Which solvable potential comes closest to an exponential wall?

In the continuum in three dimensions, H = −∇² + V(r) (ħ = 1, mass ½), with V(r) = 0.25e^r. With n radial nodes, bound the levels (n = 0, ℓ = 0), (n = 1, ℓ = 0), (n = 0, ℓ = 2) and (n = 2, ℓ = 0) by pointwise comparison with solvable potentials. Errors, in brackets, are relative to the kinetic energy.

Bounds are rounded outwards (lower ones down, upper ones up). Errors and the gap come from the printed numbers.

Let U be V plus the centrifugal term. If U − W ≥ c everywhere, min–max puts each level above c plus W's level, and U − W ≤ c puts it below. Each c is proved in interval arithmetic, for rounded parameters. Only some of the forms tried are listed. On each side the last is the best, leaving aside any that barely improves on a simpler one. Errors are measured from the middle of the node count's interval.

For n = 0, ℓ = 0, U = 0.25e^r, and a validated node count gives 2.1941 < E < 2.1942, with a kinetic energy near 1.02.
- The Coulomb form, W = s(s − 1)/r² − b/r, has the level −b²/(2n + 2s)². With s = 1 and b = 1.55: W = −1.55/r and U − W ≥ 2.109, tightest at r ≈ 1.3. Adding −(1.55/2)² ≈ −0.601 gives E ≥ 1.50 (68%).
- The oscillator form, W = s(s − 1)/r² + b²r², has the level b(4n + 2s + 1). With s = 1 and b = 0.622: W = 0.386884r² and U − W ≥ 0.2478, tightest at r ≈ 0 and 1.6. Adding 0.622·3 ≈ 1.8660 gives E ≥ 2.113 (8.0%).
- From below, the search found no gain from moving s away from 1 in the Coulomb and oscillator forms.
- The trigonometric Rosen–Morse form, W = s(s − 1)α²/sin²(αr) − bα cot(αr), has the level −b²/(2n + 2s)² + α²(n + s)² inside a wall at π/α. With α = 0.97, s = 1.35 and b = 1.24: W = 0.44457525/sin²(0.97r) − 1.2028 cot(0.97r) and U − W ≤ 0.88, tightest at r ≈ 0.79 and 2.1. Adding 1.3095² − (1.24/2.7)² ≈ 1.504 gives E ≤ 2.39 (19%).
The gap is 27%. This is how far the two best curves lie from U:
r | 0.38 | 0.78 | 1.3 | 2 | 2.6
probability inside r | 2% | 15% | 47% | 86% | 98%
oscillator, below | 0.062 | 0.062 | 0.016 | 0.052 | 0.503
trigonometric Rosen–Morse, above | 0.825 | 0.004 | 0.068 | 0.009 | 0.519

For n = 1, ℓ = 0, U = 0.25e^r, and a validated node count gives 5.140 < E < 5.141, with a kinetic energy near 2.86.
- Oscillator, with s = 1 and b = 0.716: W = 0.512656r² and U − W ≥ −0.226, tightest at r ≈ 2.2. Adding 0.716·7 ≈ 5.012 gives E ≥ 4.78 (13%).
- Trigonometric Rosen–Morse, with α = 0.84, s = 1.46 and b = 2.01: W = 0.47388096/sin²(0.84r) − 1.6884 cot(0.84r) and U − W ≤ 1.504, tightest at r ≈ 0.66 and 2.7. Adding 2.0664² − (2.01/4.92)² ≈ 4.103 gives E ≤ 5.61 (16%).

For n = 0, ℓ = 2, U = 0.25e^r + 6/r², and a validated node count gives 4.9844 < E < 4.9845, with a kinetic energy near 2.70.
- Oscillator, with s = 3 and b = 0.714: W = 6/r² + 0.509796r² and U − W ≥ −0.212, tightest at r ≈ 2.2. Adding 0.714·7 ≈ 4.998 gives E ≥ 4.78 (7.6%).
- The Morse form, W = α²b²(e^(−2α(r − s)) − 2e^(−α(r − s))), has the level −α²(b − n − ½)² if b > n + ½, on the whole line, which only lowers it. With α = 0.26, s = 1.92 and b = 23.3: W = 36.699364[e^(−0.52(r − 1.92)) − 2e^(−0.26(r − 1.92))] and U − W ≥ 39.985, tightest at r ≈ 1.5 and 2.5. Adding −(0.26·22.8)² ≈ −35.141 gives E ≥ 4.84 (5.4%).
- Trigonometric Rosen–Morse, with α = 0.68, s = 3.44 and b = 3.21: W = 3.88120064/sin²(0.68r) − 2.1828 cot(0.68r) and U − W ≤ −0.217, tightest at r ≈ 1.5 and 2.7. Adding 2.3392² − (3.21/6.88)² ≈ 5.2542 gives E ≤ 5.038 (2.0%).

For n = 2, ℓ = 0, U = 0.25e^r, and a validated node count gives 8.643 < E < 8.644, with a kinetic energy near 5.18.
- Morse, with α = 0.49, s = 0.691 and b = 7.92: W = 15.06060864[e^(−0.98(r − 0.691)) − 2e^(−0.49(r − 0.691))] and U − W ≥ 12.864, tightest at r ≈ 0 and 2.6. Adding −(0.49·5.42)² ≈ −7.053 gives E ≥ 5.81 (55%).
- Oscillator, with s = 1 and b = 0.807: W = 0.651249r² and U − W ≥ −1.037, tightest at r ≈ 2.6. Adding 0.807·11 ≈ 8.877 gives E ≥ 7.84 (16%).
- Trigonometric Rosen–Morse, with α = 0.76, s = 1.59 and b = 2.95: W = 0.54184656/sin²(0.76r) − 2.242 cot(0.76r) and U − W ≤ 2.248, tightest at r ≈ 0.62 and 3.2. Adding 2.7284² − (2.95/7.18)² ≈ 7.275 gives E ≤ 9.53 (17%).

By these comparisons, the step from (n = 0, ℓ = 2) up to (n = 1, ℓ = 0) is between −0.3 and 0.8, which leaves their order open.